⁵⁹Cu in the p3/2–f5/2–p1/2 shell model with a Gaussian force

⁵⁹Cu is modelled as one proton and two neutrons outside an inert ⁵⁶Ni core, in the finite basis of the orbits 1p3/2, 0f5/2 and 1p1/2 at ε = 0, 0.8 and 1.1 MeV. They interact only through the force v exp(−r₁₂²/b²), for oscillator orbitals of length b, with v = −36, −24, 12 and 60 MeV in triplet-even, singlet-even, triplet-odd and singlet-odd states. Bound the ground-state energy E, the lowest of 128 levels.

Bounds are rounded outwards (lower ones down, upper ones up). Gaps come from the printed numbers, and each set of other percentages is rounded to sum to 100%, counting any unlisted rest.

Diagonal elements of the interaction V, in MeV:
p3/2–p3/2, J = 0…3: −1.33, −0.19, −0.18, −2.10
p3/2–f5/2, J = 1…4: −2.56, −1.05, −0.62, −0.33 (T = 0) and 0.60, 0.21, 0.15, −0.42 (T = 1)
p3/2–p1/2, J = 1, 2: −1.88, −2.10 (T = 0) and 0.43, −0.79 (T = 1)
f5/2–f5/2, J = 0…5: −0.69, 0.39, −0.17, −0.30, 0.05, −1.84
f5/2–p1/2, J = 2, 3: 0.14, −1.51 (T = 0) and −0.32, 0.26 (T = 1)
p1/2–p1/2, J = 0, 1: −0.45, −1.20
Between J = 0 pairs in p3/2, f5/2, p1/2, V ≈ [−1.33, −0.50, −1.25; −0.50, −0.69, −0.26; −1.25, −0.26, −0.45].

Average over all determinants of protons (p3/2)¹, neutrons (p3/2)². Pair counts times means of the unrounded V, isospin 0 then 1, are 1.25·(−1.529) + 1.75·(−0.372) for p3/2–p3/2. With Σε = 0, this centroid gives E ≤ −2.56.

H is the sum over 3 pairs of V + (ε₁ + ε₂)/2, whose lowest eigenvalues, with their (J, T), are at least −3.035 (1, 0), −2.733 (1, 0), −2.121 (3, 0) and −2.078 (0, 1). So E ≥ 3·(−3.035) ≥ −9.11.

Minimizing ⟨H⟩ over two-body density matrices that obey necessary conditions gives a lower bound. Coupled to good angular momentum, the matrix has 63 entries, with ⟨T²⟩ ≥ 3/4. D, Q and G require ⟨O†O⟩ ≥ 0 for O = aa, a†a† and a†a, and T1 and T2 require ⟨O†O + OO†⟩ ≥ 0 for a†a†a† and a†a†a, in blocks labelled by the rank and isospin of O. Where a row's optimum clearly violates a block not yet imposed, one is named.
conditions | blocks, largest size | E ≥ | gap | violated eigenvalue | time
D | 10, 5 | −7.67 | 37% | G(1, 0): −0.23 | 30 ms
DQ | 20, 5 | −7.67 | 37% | G(1, 0): −0.23 | 50 ms
DG | 22, 8 | −6.76 | 12% | T2(3/2, 1/2): −0.063 | 70 ms
DQG | 32, 8 | −6.76 | 12% | T2(3/2, 1/2): −0.063 | 90 ms
+T1 | 45, 22 | −6.76 | 12% | T2(3/2, 1/2): −0.063 | 0.2 s
+T2 | 60, 66 | −6.71 | 11% | – | 0.7 s
From above, Hartree–Fock (0.1 s) gives −5.48 and diagonalization (128 states, 10 ms) gives −6.30. So −6.71 ≤ E ≤ −6.30 MeV, with the lower bound from the +T2 row, whose own certificate isn't printed. Gaps to that upper bound are shares of 3.74 MeV, the trial state's gain below the centroid.

In the trial state, the DQG certificate's squares make up its gap of 0.46 MeV (G 74%, D 26%). Of its 12 G blocks, these matter most. Listed, from unrounded values, are the lowest eigenvalue at the DQ optimum, the MeV lost if the block is dropped, its squares' value in the trial state, and the main transitions in its leading square.
block | eigenvalue | loss | value | transitions
(1, 0) | −0.23 | 0.77 | 0.30 | 65% f5/2→f5/2, 21% p3/2→p3/2, 7% p1/2→p1/2
(3, 0) | −0.02 | 0.0083 | 0.03 | 60% f5/2→p3/2, 35% f5/2→f5/2

The orbits' occupations (uncertified), and the number of pairs in the fullest J = 0 isotriplet, with I the total spin:
optimum | p3/2 | f5/2 | p1/2 | pairs | ⟨I²⟩
DQ | 2.15 | 0.16 | 0.68 | 1.50 | −7.0
DQG | 2.18 | 0.16 | 0.66 | 0.98 | 0.5
+T1 | 2.18 | 0.16 | 0.66 | 0.98 | 0.5
+T2 | 2.18 | 0.12 | 0.70 | 0.79 | 0.6
Hartree–Fock | 2.28 | 0.04 | 0.67 | 0.51 | 7.6
diagonalization | 2.34 | 0.06 | 0.60 | 0.87 | 3.8

Neighbouring nuclei, with the same H, have these two lower bounds and upper bound:
nucleus | DQG | +T2, proton number fixed exactly | E ≤
⁵⁸Cu | −2.72 | −2.72 | −2.71
⁵⁹Cu | −6.76 | −6.42 | −6.30
⁶⁰Cu | −10.19 | −7.91 | −7.13
⁶¹Cu | −12.45 | −9.21 | −8.86
For ⁵⁹Cu itself, fixing the proton number sharpens the result to E ≥ −6.42 MeV. Removing a neutron from ⁵⁹Cu changes E by 3.58 to 3.71 MeV. E(⁵⁸Cu) + E(⁶⁰Cu) − 2E(⁵⁹Cu) is between 1.97 and 3.00, so ⁵⁹Cu lies below its neighbours' mean.